A particle in a wavy disc with the harmonics 1 and 5

A hard wall follows (1.25ρ cos t, ρ sin t), with ρ = 1 + 0.15 cos t + 0.1 cos 5t. Bound the lowest eigenvalue λ of the continuum −∇² inside.

Bounds, including those on the sums u and v, are rounded outwards (lower ones down, upper ones up). Percentages come from the printed bounds.

The area is 1.2703125π, so Faber–Krahn gives λ ≥ 4.552. In polar coordinates, these two sums solve −∇²ψ = k²ψ exactly, for k = 2.15 and 2.27:

u = J₀(2.15r) + 0.36 J₁(2.15r) cos θ + 0.35 J₂(2.15r) cos 2θ − 0.31 J₃(2.15r) cos 3θ − 0.33 J₄(2.15r) cos 4θ + 8 J₅(2.15r) cos 5θ − 9.3 J₆(2.15r) cos 6θ
v = J₀(2.27r) + 0.4 J₁(2.27r) cos θ + 0.33 J₂(2.27r) cos 2θ − 0.19 J₃(2.27r) cos 3θ − 0.32 J₄(2.27r) cos 4θ + 6.2 J₅(2.27r) cos 5θ − 7.3 J₆(2.27r) cos 6θ

Along the part of the wall that symmetry doesn't repeat, with each term rounded to four decimals and left out if that gives zero:

t | r, θ | u on the wall | v on the wall
0° | 1.563, 0.0° | −0.3567 + 0.0706 + 0.1657 − 0.1140 − 0.0604 + 0.5475 − 0.1918 = 0.0609 | −0.3861 + 0.0471 + 0.1493 − 0.0746 − 0.0677 + 0.5251 − 0.1986 = −0.0055
15° | 1.446, 12.1° | −0.2945 + 0.1048 + 0.1552 − 0.0819 − 0.0322 + 0.1966 − 0.0383 = 0.0097 | −0.3402 + 0.0892 + 0.1443 − 0.0545 − 0.0365 + 0.1903 − 0.0399 = −0.0473
30° | 1.244, 24.8° | −0.1312 + 0.1468 + 0.1060 − 0.0208 + 0.0048 − 0.1175 + 0.0487 = 0.0368 | −0.1948 + 0.1459 + 0.1025 − 0.0142 + 0.0056 − 0.1152 + 0.0514 = −0.0188
45° | 1.172, 38.7° | −0.0581 + 0.1384 + 0.0345 + 0.0299 + 0.0226 − 0.1572 + 0.0253 = 0.0354 | −0.1247 + 0.1417 + 0.0337 + 0.0205 + 0.0262 − 0.1549 + 0.0268 = −0.0307
60° | 1.202, 54.2° | −0.0889 + 0.1002 − 0.0504 + 0.0687 + 0.0218 + 0.0029 − 0.0386 = 0.0157 | −0.1544 + 0.1014 − 0.0491 + 0.0470 + 0.0252 + 0.0028 − 0.0408 = −0.0679
75° | 1.157, 71.5° | −0.0418 + 0.0572 − 0.1241 + 0.0547 − 0.0066 + 0.1522 − 0.0137 = 0.0779 | −0.1087 + 0.0589 − 0.1217 + 0.0376 − 0.0076 + 0.1501 − 0.0146 = −0.0060
90° | 1.000, 90.0° | 0.1383 − 0.1348 − 0.0145 + 0.0169 = 0.0059 | 0.0718 − 0.1348 − 0.0170 + 0.0180 = −0.0620
105° | 0.881, 108.5° | 0.2856 − 0.0665 − 0.0918 − 0.0287 − 0.0025 − 0.0436 − 0.0029 = 0.0496 | 0.2243 − 0.0733 − 0.0929 − 0.0202 − 0.0030 − 0.0435 − 0.0032 = −0.0118
120° | 0.935, 125.8° | 0.2186 − 0.1214 − 0.0391 − 0.0386 + 0.0091 − 0.0009 − 0.0094 = 0.0183 | 0.1545 − 0.1325 − 0.0394 − 0.0270 + 0.0108 − 0.0009 − 0.0101 = −0.0446
135° | 1.092, 141.3° | 0.0301 − 0.1493 + 0.0324 − 0.0256 + 0.0178 + 0.1145 + 0.0171 = 0.0370 | −0.0377 − 0.1569 + 0.0321 − 0.0177 + 0.0207 + 0.1132 + 0.0181 = −0.0282
150° | 1.141, 155.2° | −0.0246 − 0.1662 + 0.0997 + 0.0174 + 0.0036 + 0.0800 + 0.0302 = 0.0401 | −0.0919 − 0.1720 + 0.0979 + 0.0119 + 0.0042 + 0.0790 + 0.0320 = −0.0389
165° | 1.024, 167.9° | 0.1095 − 0.1956 + 0.1262 + 0.0406 − 0.0105 − 0.0432 − 0.0058 = 0.0212 | 0.0424 − 0.2094 + 0.1259 + 0.0282 − 0.0122 − 0.0429 − 0.0061 = −0.0741
180° | 0.938, 180.0° | 0.2149 − 0.2072 + 0.1247 + 0.0407 − 0.0115 − 0.0584 − 0.0117 = 0.0915 | 0.1507 − 0.2261 + 0.1256 + 0.0285 − 0.0136 − 0.0582 − 0.0125 = −0.0056

A fine grid with a bound on the second derivative proves u ≥ 0.0039 and v ≤ −0.0048 on the whole wall. As v(0) = 1, a nodal domain of v lies inside, so λ ≤ 2.27² = 5.1529. If u were negative somewhere inside, that nodal domain would have the level 2.15², and so by Faber–Krahn an area of at least 1.251π. For r ≤ 0.15, |Jₘ(x)| ≤ (x/2)ᵐ/m! gives u ≥ J₀(0.3225) − 0.063 > 0. The remaining area 1.2478125π is too small. So u is positive, and by Barta λ ≥ 2.15² = 4.6225. Linear programs for the coefficients, which must leave a margin for the gaps in the grid, give:

highest order | lower | upper | gap/upper | time
0 | 2.36 | 7.54 | 69% | 0.2 s
1 | 3.13 | 6.13 | 49% | 0.4 s
2 | 3.87 | 5.73 | 32% | 0.3 s
4 | 4.00 | 5.56 | 28% | 0.4 s
7 | 4.66 | 5.11 | 8.8% | 0.8 s
11 | 4.78 | 4.98 | 4.0% | 1.2 s
17 | 4.82 | 4.94 | 2.4% | 1.7 s

The best lower bound, 4.82, beats Faber–Krahn by 5.9%.